Bosons at fillings 1/2, 3/2 and 10 of graphene's N = 1 Landau level, with Yukawa repulsion

Spinless bosons on the infinite plane are confined to graphene's N = 1 Landau level, with ν particles per flux quantum. Lengths are in magnetic lengths. The pair potential is v(r) = exp(−0.2r)/r, with transform v̂(k) = 2π/√(k² + 0.04). The level's form factor is F = 1 − (1/4)x, with x = k². We bound ε, the least interaction energy per particle less the uniform mean field, in this projected model.

Bounds are rounded outwards: lower ones and their terms down, and upper ones (the trial states' energies) up. Gaps and percentages come from the printed numbers.

The guiding centres Rⱼ have a structure factor s = ⟨|Σⱼ exp(ik·Rⱼ)|²⟩/N ≥ 0, averaged over angles and without the mean density's peak. Write x = k² and [f] = ∫s f exp(−x/2) dx. A particle has on average aₘ = 2ν − 2(−1)ᵐ + [Lₘ] ≥ 0 partners of relative angular momentum m, with Laguerre's Lₘ(x). The statistics make aₘ = 0 for odd m. With U = (1 − (1/4)x)² v̂/(4π), ε = ε₀ + [U]/2, where ε₀ = −½∫U exp(−x/2) dx = −0.3465, rounded down. Since s ≥ 0, any W ≤ U has [W] ≤ [U]. A certificate is a W whose moment the constraints bound from below. Interval arithmetic proves each inequality for all x > 0.

ν = 1/2.
W = 0.0107L₀ − 0.0022L₁ − 0.0059L₃ + 0.0021L₅ + 0.0015L₆ + 0.0007L₇ = 0.0069 − 0.0045x + 0.0405x²/2 − 0.0696x³/6 + 0.0575x⁴/24 − 0.0258x⁵/120 + 0.0064x⁶/720 − 0.0007x⁷/5040 ≤ U

x | 0.5 | 1 | 2 | 3.6 | 7 | 11.1 | 19
U | 0.5209 | 0.2758 | 0.0875 | 0.0026 | 0.1060 | 0.4720 | 1.611
W | 0.0084 | 0.0132 | 0.0181 | 0.0026 | 0.0591 | 0.4715 | 1.570

So [W] = 0.035 − 0.0138ν + 0.0107a₀ + 0.0015a₆, and ε ≥ −0.3465 + 0.0140 = −0.3325.

ν = 3/2.
W = −0.0055L₁ − 0.0054L₃ + 0.0018L₅ + 0.0012L₆ + 0.0005L₇ = −0.0074 + 0.002x + 0.0303x²/2 − 0.0541x³/6 + 0.0445x⁴/24 − 0.0195x⁵/120 + 0.0047x⁶/720 − 0.0005x⁷/5040 ≤ U

x | 0.5 | 1 | 2 | 3.8 | 7 | 11.7 | 19.2
U | 0.5209 | 0.2758 | 0.0875 | 0.0006 | 0.1060 | 0.5408 | 1.646
W | −0.0036 | 0.0024 | 0.0099 | 0.0006 | 0.0632 | 0.5338 | 1.373

So [W] = 0.0196 + 0.0148ν + 0.0012a₆, and ε ≥ −0.3465 + 0.0209 = −0.3256.

ν = 10.
W = −0.0036L₁ − 0.0044L₃ + 0.0009L₅ = −0.0071 + 0.0123x − 0.0042x²/2 − 0.0046x³/6 + 0.0045x⁴/24 − 0.0009x⁵/120 ≤ U

x | 0.5 | 1 | 2 | 3.9 | 7 | 10 | 13.6
U | 0.5209 | 0.2758 | 0.0875 | 0.0002 | 0.1060 | 0.3550 | 0.7798
W | −0.0016 | 0.0025 | 0.0057 | 0.0001 | 0.0373 | 0.2642 | 0.7682

So [W] = 0.0142 + 0.0142ν, and ε ≥ −0.3465 + 0.0781 = −0.2684.

From above, a condensate with one vortex in each cell of area 2π has ε = νΣU(G²) exp(−G²/2), over nonzero reciprocal vectors. The triangular lattice's first shells, of six each, have G² = 4π/√3 times 1, 3 and 4, where U = 0.1226, 2.112 and 3.629. The table sums all shells, unrounded, and its rectangular lattice is the best of 93 shapes tried. Laughlin's 1/p state has aₘ = 0 for m < p, so its energy is at most the largest that the constraints then allow.

State | ν = 1/2 | ν = 3/2 | ν = 10
triangular vortex lattice | 0.010 | 0.030 | 0.199
square vortex lattice | 0.009 | 0.025 | 0.161
rectangular vortex lattice, sides 1 : √2.75 | 0.005 | 0.013 | 0.085
Laughlin fluid | 0.154 (1/2) | – | –
domains of Laughlin's 1/2 and a vortex lattice | – | 0.441 (lattice at ν = 7/4) | –

Optimized lower bounds follow, first from the pair constraints up to a given m, and last with one group of them left out.

Constraints | ν = 1/2 | ν = 3/2 | ν = 10 | Time
s ≥ 0 alone | −0.347 | −0.347 | −0.347 | –
m ≤ 1 | −0.347 | −0.347 | −0.347 | 0.03 s
m ≤ 3 | −0.347 | −0.347 | −0.347 | 0.02 s
m ≤ 5 | −0.336 | −0.329 | −0.267 | 0.03 s
m ≤ 7 | −0.333 | −0.326 | −0.260 | 0.05 s
m ≤ 11 | −0.331 | −0.325 | −0.259 | 0.08 s
m ≤ 15 | −0.331 | −0.325 | −0.259 | 0.1 s
m ≤ 19 | −0.331 | −0.325 | −0.259 | 0.1 s
m ≤ 19 without the statistics' zeros | −0.345 | −0.347 | −0.347 | –
m ≤ 19 without aₘ ≥ 0 | −0.336 | −0.328 | −0.266 | –

With gaps relative to |ε₀|:
At ν = 1/2, −0.331 ≤ ε ≤ 0.005 (97%).
At ν = 3/2, −0.325 ≤ ε ≤ 0.013 (98%).
At ν = 10, −0.259 ≤ ε ≤ 0.085 (99.3%).

The first amplitudes at the relaxations' optima are uncertified, and 0 means under 0.0005.

m | 0 | 2 | 4 | 6
pseudopotential Vₘ | 0.543 | 0.230 | 0.119 | 0.0802
ν = 1/2: aₘ with pair constraints | 0 | 1.58 | 5.18 | 0
in the best trial state | 1.32 | 1.89 | 3.33 | 0.34
ν = 3/2: aₘ with pair constraints | 2.58 | 5.51 | 12.14 | 0
in the best trial state | 3.95 | 5.67 | 10.00 | 1.01
ν = 10: aₘ with pair constraints | 25.02 | 36.88 | 71.86 | 0
in the best trial state | 26.32 | 37.78 | 66.66 | 6.73